# A lower bound from separate bonds, with squares for the couplings between them: 6 electrons in 6 orbitals of methoxyamine with its C–O bond stretched to 2.00 Å

Methoxyamine (CH₅NO, SMILES CON), with its C–O bond stretched from 1.41 to 2.00 Å. Bond lengths in Å: O–N 1.43; C–H4 1.09. We keep 6 electrons in 6 atom-centred combinations of RHF/def2-SVP orbitals, and freeze the other 20. They are 1 = sp(O→N), 2 = sp(N→O), 3 = sp(C→H4), 4 = s(H4), 5 = sp(C→O), 6 = sp(O→C). Only the Coulomb integrals (pp|qq) and the larger exchange integrals (pq|pq) are kept, and the mean field of the others is included in h. Off-diagonal elements of h that are smaller than 20 millihartree are dropped.

H = Σ h_pq E_pq + ½ Σ (pq|rs) (E_pq E_rs − δ_qr E_ps), where E_pq = a†_p↑ a_q↑ + a†_p↓ a_q↓. It is defined by these rounded integrals, in units of 5 millihartree, with h_pq = h_qp and (pq|rs) = (qp|rs) = (rs|pq). Any others are zero.
h11 = −579, h22 = −420, h33 = −445, h44 = −354, h55 = −447, h66 = −565, h12 = −81, h13 = 5, h16 = −17, h25 = −7, h26 = −13, h34 = −79, h35 = −8, h36 = −7, h56 = −32
(11|11) = 197, (11|22) = 103, (11|33) = 48, (11|44) = 39, (11|55) = 59, (11|66) = 155, (22|22) = 174, (22|33) = 37, (22|44) = 30, (22|55) = 45, (22|66) = 80, (33|33) = 161, (33|44) = 100, (33|55) = 120, (33|66) = 57, (44|44) = 161, (44|55) = 73, (44|66) = 43, (55|55) = 129, (55|66) = 72, (66|66) = 172
(16|16) = 13, (35|35) = 12

Proved bounds are rounded outwards, the gaps between them come from the printed numbers, and a number after “at most” is rounded up. Means, estimates and other approximate numbers below are rounded one at a time, so a list of them can miss its exact total in the last digit, and one that shows as zero may just be small. The bounds and gains that are used to compare choices come from unrounded coefficients, so a proof with rounded ones can differ from them. Choices that are combined are tuned again together, so their gains do not simply add.

The aim is to bound the lowest energy E of 6 electrons from below, while solving nothing larger than two orbitals. Write E12 for E_pq with p = 1 and q = 2, n1 = E11, T12 = E12 + E21, d1 = n1 (n1 − 1)/2 for double occupation, and |X|² = X†X.

An exchange integral K = (pq|pq) contributes −½ K n_p n_q − 2K S_p·S_q + K P_pq to H, where S_p is the spin in orbital p and P_pq = (E_pq² + E_qp²)/2 moves a pair. Between fragments, count its first term as part of the Coulomb repulsion.

## Choosing the fragments

Keep together pairs of orbitals that form bonds in the Hartree–Fock state, and give each fragment the number of electrons that it has there, rounded:
A: orbitals 1 and 2, joined by h12 = −81, with two electrons
B: orbitals 3 and 4, joined by h34 = −79, with two electrons
C: orbitals 5 and 6, joined by h56 = −32, with two electrons
Solving each bond in the mean field of the rest gives occupations near m = (1.1, 0.9, 1.1, 0.9, 0.7, 1.3). The potential that these put on each orbital from the other fragments is (322.25, 203.2, 240, 176.9, 296.5, 336.75). Measure each fragment's excess of electrons Q, and each bond's dipole D, from them:
QA = n1 + n2 − 2, QB = n3 + n4 − 2, QC = n5 + n6 − 2
DA = (n1 − n2)/2 − 0.1, DB = (n3 − n4)/2 − 0.1, DC = (n5 − n6)/2 + 0.3

Then, with the mean field's double counting as the constant,
H = −802.945 + HA + HB + HC + W + 5 T13 − 17 T16 − 7 T25 − 13 T26 − 8 T35 − 7 T36 − 26 S1·S6 + 13 P16 − 24 S3·S5 + 12 P35
HA = −256.75 n1 − 216.8 n2 + 197 d1 + 174 d2 + 103 n1 n2 − 81 T12
HB = −205 n3 − 177.1 n4 + 161 d3 + 161 d4 + 100 n3 n4 − 79 T34
HC = −150.5 n5 − 228.25 n6 + 129 d5 + 172 d6 + 72 n5 n6 − 32 T56
W = 38.5 QA QB + 83.125 QA QC + 8 QA DB − 62.25 QA DC + 71.75 QB QC + 10 QB DA + 43.5 QB DC + 41.25 QC DA + 27.5 QC DB + 2 DA DB − 54.5 DA DC + 27 DB DC

## A trial state

Each bond's lowest singlet comes from a 3 × 3 matrix. With the electrons created in the order of their orbitals, up before down, the fragments' states are close to
φA = 45|20⟩ + 50|↑↓⟩ − 50|↓↑⟩ + 34|02⟩, with ⟨HA⟩ ≈ −497.93 and ⟨DA²⟩ ≈ 0.38
φB = 48|20⟩ + 50|↑↓⟩ − 50|↓↑⟩ + 36|02⟩, with ⟨HB⟩ ≈ −414.16 and ⟨DB²⟩ ≈ 0.41
φC = 18|20⟩ + 50|↑↓⟩ − 50|↓↑⟩ + 49|02⟩, with ⟨HC⟩ ≈ −349.69 and ⟨DC²⟩ ≈ 0.28
From the unrounded means, their product Φ has an energy of about −2064.72. Mixing in a little of what the couplings do to it, in amounts that are tuned numerically with the whole of H, gives
ψ = (1 + 0.15 DA DC − 0.08 DB DC + 0.02 E25 + 0.02 E26 + 0.05 E35 + 0.02 E36 − 0.03 E45 + 0.02 E52 + 0.03 E53 + 0.02 E54 + 0.11 E61 + 0.07 E62) Φ
and summing exactly over its determinants shows that E ≤ −2067.93.

## A first bound

Each T lies between −2 and 2, so the hops between fragments contribute at least −114. Each P_pq − 2 S_p·S_q is at least −1, as its two parts act on different occupations, so the exchange contributes at least −25. W has only cross terms, and since 2xy ≥ −x² − y², it becomes a sum of squares once enough of each Q² and D² is added. What is added is subtracted from that fragment's Hamiltonian. The amounts are tuned numerically. A Q² costs nothing so long as the fragment still prefers its own number of electrons, but a D² costs its mean value, so the tuning keeps those small.

Completing squares exactly, with the last Q eliminated, confirms that
W + 106.5 QA² + 83.7 QB² + 69 QC² + 34 DA² + 14.2 DB² + 62.3 DC² ≥ 0.
Subtract from each fragment's Hamiltonian all the terms that were added for it to complete squares, and also μQ, with μ = −41, which changes nothing as the Q add up to zero. Its lowest levels with each number of electrons, rounded down, are then these.

| fragment | 0 | 1 | 2 | 3 | 4 |
| --- | --- | --- | --- | --- | --- |
| A | −508.34 | −475.80 | −511.51 | −474.33 | −508.44 |
| B | −416.95 | −399.43 | −420.03 | −338.53 | −295.15 |
| C | −363.61 | −358.40 | −370.90 | −354.84 | −368.11 |

Adding the lowest of each gives E ≥ −802.945 − 114 − 25 − 511.51 − 420.03 − 370.9 = −2244.385.

The lower bound is at most 176.46 below the upper bound. Evaluating each nonnegative part in ψ shows where that slack lies.

| part | slack |
| --- | --- |
| the bound on the hops | 109.99 |
| the bound on the exchange | 25.03 |
| the quadratic form | 35.09 |
| fragment A, above its lowest level | 1.55 |
| fragment B, above its lowest level | 0.58 |
| fragment C, above its lowest level | 4.22 |

## What to improve

The couplings lower the energy from Φ to ψ by only about 3.21, as they act at second order, while this bound pays for them at first order. The cure is to use squares whose large part gives zero on Φ.

For the hops, it may help to use each bond's bonding and antibonding orbitals, which are nearly full and nearly empty unless the bond is stretched. Name them after the bond, with a star for antibonding. Before normalizing, simple ones are
A = (1, 1) and A* = (1, −1) on orbitals 1 and 2, with ⟨nA*⟩ ≈ 0.03 in φA
B = (1, 1) and B* = (1, −1) on orbitals 3 and 4, with ⟨nB*⟩ ≈ 0.02 in φB
C = (3, 4) and C* = (4, −3) on orbitals 5 and 6, with ⟨nC*⟩ ≈ 0.09 in φC
Between the normalized orbitals, the hops are
2.5 T(A, B) + 2.5 T(A, B*) + 2.5 T(A*, B) + 2.5 T(A*, B*) − (141/√50) T(A, C) + (62/√50) T(A, C*) + (5/√50) T(A*, C) + (40/√50) T(A*, C*) − (52/√50) T(B, C) − (11/√50) T(B, C*) − (52/√50) T(B*, C) − (11/√50) T(B*, C*)

With the best coefficients, better squares would gain this much (computed, not proved).

| better squares for | gain |
| --- | --- |
| the hops as they stand | 48.87 |
| the hops in terms of bonding and antibonding orbitals | 99.90 |
| the exchange | 19.70 |
| the dipoles | 34.55 |

Combined with the exchange and the dipoles, the two ways of treating the hops would gain about 102.70 and 140.53 in all, when tuned together. Treat the hops in terms of bonding and antibonding orbitals, the exchange and the dipoles.

Besides rounding, two things can make a proof fall short: its tuning leaves safety margins, and it doesn't split a coupling between two fragments if either unrounded part would be under a fifth of it.

## Squares for the hops that Pauli's principle blocks

A hop τ T between two nearly full orbitals p and q can hardly act. Summing over spin, |α a_p† − τ a_q†|²/α = τ T_pq + α (2 − n_p) + (τ²/α)(2 − n_q), in which both new terms nearly vanish on Φ. Between two nearly empty orbitals, use |α a_p + τ a_q|²/α in the same way. With α tuned, and rounding up,
2.5 T(A, B) + 2.09(2 − nA) + 3(2 − nB) ≥ 0
2.5 T(A*, B*) + 1.53 nA* + 4.1 nB* ≥ 0
−(141/√50) T(A, C) + 32.2(2 − nA) + 12.35(2 − nC) ≥ 0
(40/√50) T(A*, C*) + 10 nA* + 3.2 nC* ≥ 0
−(52/√50) T(B, C) + 14.5(2 − nB) + 3.73(2 − nC) ≥ 0
−(11/√50) T(B*, C*) + 4.5 nB* + 0.54 nC* ≥ 0

## Squares for the charge transfer

Let [Q > 0] and [Q < 0] project on too many and too few electrons in the fragment of orbital p. Removing an electron from p either starts from Q > 0 or ends at Q < 0, so, summing over spin,
|α a_p [Q > 0] + τ a_q|²/α + |α′ a_p† [Q < 0] − τ a_q†|²/α′ = τ T_pq + α n_p [Q > 0] + (τ²/α) n_q + α′ (2 − n_p) [Q < 0] + (τ²/α′)(2 − n_q).
The terms with α and α′ act only on ionized fragments, whose levels have room to come down. A hop's coefficient can be split into a part τ for each of its ends, to use the room in both fragments. With tuned values, and rounding up,
2.5 T(A, B*) + 17 nB* [QB > 0] + 0.37 nA + 2.6(2 − nB*) [QB < 0] + 2.41(2 − nA) ≥ 0
0.5 T(A*, B) + 2.1 nA* [QA > 0] + 0.12 nB + 0.48(2 − nA*) [QA < 0] + 0.53(2 − nB) ≥ 0
2 T(A*, B) + 3.7 nB [QB > 0] + 1.09 nA* + 7.8(2 − nB) [QB < 0] + 0.52(2 − nA*) ≥ 0
(44/√50) T(A, C*) + 11.6 nA [QA > 0] + 3.34 nC* + 18(2 − nA) [QA < 0] + 2.16(2 − nC*) ≥ 0
(18/√50) T(A, C*) + 6.9 nC* [QC > 0] + 0.94 nA + 3.6(2 − nC*) [QC < 0] + 1.8(2 − nA) ≥ 0
(5/√50) T(A*, C) + 0.7 nC [QC > 0] + 0.72 nA* + 3(2 − nC) [QC < 0] + 0.17(2 − nA*) ≥ 0
−(11/√50) T(B, C*) + 5.1 nB [QB > 0] + 0.48 nC* + 5.2(2 − nB) [QB < 0] + 0.47(2 − nC*) ≥ 0
−(39/√50) T(B*, C) + 33 nB* [QB > 0] + 0.93 nC + 9.62(2 − nB*) [QB < 0] + 3.17(2 − nC) ≥ 0
−(13/√50) T(B*, C) + 1.13 nC [QC > 0] + 3 nB* + 8.3(2 − nC) [QC < 0] + 0.41(2 − nB*) ≥ 0

## Squares for the exchange

The spin S_p of one orbital in a bond turns the bond's singlet into its triplet. So does the anti-Hermitian spin current S_pq − S_qp, where S_pq = ½ a_p† σ a_q with σ the Pauli matrices. A combination Y of the two annihilates the singlet if, apart from its sign, the current's coefficient is the covalent amplitude divided by the sum of the ionic ones. Rounding that gives
Y1 = S1 − 0.63(S12 − S21)
Y3 = S3 − 0.6(S34 − S43)

For a spin S_r in another fragment, summing over components, |α Y_p + ½ τ S_r|²/α = τ S_p·S_r + α |Y_p|² + (τ²/4α) S_r², and α can grow until an excited level of p's fragment comes down to its ground state. With tuned values, and rounding up,
−26 S1·S6 + 29.5|Y1|² + 5.73 S6² ≥ 0
−24 S3·S5 + 37.2|Y3|² + 3.88 S5² ≥ 0

Removing a pair from orbital p, with b_p = a_p↓ a_p↑, either starts from Q > 0 in its fragment or ends at Q < −1. With brackets for the projectors on these, and e_p = 1 − n_p + d_p for an empty orbital, the squares |α b_p [Q > 0] + τ b_q|²/α + |α′ b_p† [Q < −1] + τ b_q†|²/α′ give, after rounding up,
13 P16 + 18 d1 [QA > 0] + 9.39 d6 + 37.1 e1 [QA < −1] + 4.56 e6 ≥ 0
12 P35 + 27.9 d3 [QB > 0] + 5.17 d5 + 88 e3 [QB < −1] + 1.64 e5 ≥ 0

## Squares for the dispersion

Give half of each product of two dipoles to each of its bonds. The terms of W with a dipole are then Σ D V, where the fields are
VA = 10 QB + 41.25 QC + DB − 27.25 DC
VB = 8 QA + 27.5 QC + DA + 13.5 DC
VC = −62.25 QA + 43.5 QB − 27.25 DA + 13.5 DB
D doesn't vanish on a bond's state φ, but the anti-Hermitian current E_pq − E_qp excites φ in nearly the same way. So R = D + y (E_pq − E_qp) nearly annihilates it, when y minimizes the length of Rφ:
RA = DA − 0.39(E12 − E21), with ⟨|RA|²⟩ ≈ 0.001 in φA
RB = DB − 0.41(E34 − E43), with ⟨|RB|²⟩ ≈ 0.001 in φB
RC = DC − 0.31(E56 − E65), with ⟨|RC|²⟩ ≈ 0.016 in φC
The current drops out of the cross term of the square w |R + V/2w|² = w |R|² + D V + V²/4w, because it commutes with V. That replaces D V by −V²/4w, a polarization energy, and subtracts w |R|² from the bond's Hamiltonian. So w can grow until that brings one of the bond's other levels down to φ. Tuning all the coefficients together gives w = 68.9 for A, w = 41.3 for B and w = 56.2 for C. What is left of W is its terms with two Q, which we call W′.

## The improved bound

Completing squares exactly, with the last Q eliminated, confirms that
W′ − VA²/275.6 − VB²/165.2 − VC²/224.8 + 74.3 QA² + 45.9 QB² + 47.7 QC² + 13.9 DA² + 6.2 DB² + 6.4 DC² ≥ 0.
Subtract from each fragment's Hamiltonian all the terms that were added for it to complete squares, and also μQ, with μ = −28, which changes nothing as the Q add up to zero. Its lowest levels with each number of electrons, rounded down, are then these.

| fragment | 0 | 1 | 2 | 3 | 4 |
| --- | --- | --- | --- | --- | --- |
| A | −506.47 | −508.43 | −509.68 | −508.21 | −480.83 |
| B | −415.40 | −417.79 | −418.60 | −416.01 | −339.22 |
| C | −332.20 | −372.88 | −373.44 | −371.74 | −357.94 |

Adding the lowest of each gives E ≥ −802.945 − 509.68 − 418.6 − 373.44 = −2104.665.

The lower bound is at most 36.74 below the upper bound. Evaluating each nonnegative part in ψ shows where that slack lies.

| part | slack |
| --- | --- |
| the squares for T(A, B) | 0.19 |
| the squares for T(A, B*) | 0.91 |
| the squares for T(A*, B) | 1.36 |
| the squares for T(A*, B*) | 0.16 |
| the squares for T(A, C) | 2.25 |
| the squares for T(A, C*) | 4.55 |
| the squares for T(A*, C) | 0.34 |
| the squares for T(A*, C*) | 0.64 |
| the squares for T(B, C) | 0.77 |
| the squares for T(B, C*) | 0.82 |
| the squares for T(B*, C) | 1.98 |
| the squares for T(B*, C*) | 0.16 |
| the squares for S1·S6 | 2.83 |
| the squares for P16 | 3.15 |
| the squares for S3·S5 | 1.92 |
| the squares for P35 | 0.81 |
| the square with RA | 0.29 |
| the square with RB | 0.21 |
| the square with RC | 1.74 |
| the quadratic form | 7.04 |
| fragment A, above its lowest level | 0.97 |
| fragment B, above its lowest level | 0.26 |
| fragment C, above its lowest level | 3.35 |
| rounding of the total and of the rows above | 0.04 |

## Result

So, rounding outwards, −2104.67 ≤ E ≤ −2067.93 is proved for this Hamiltonian. The window is 36.74 wide (about 184 millihartree). Diagonalizing in floating point gives E ≈ −2068.83, which isn't part of the proof.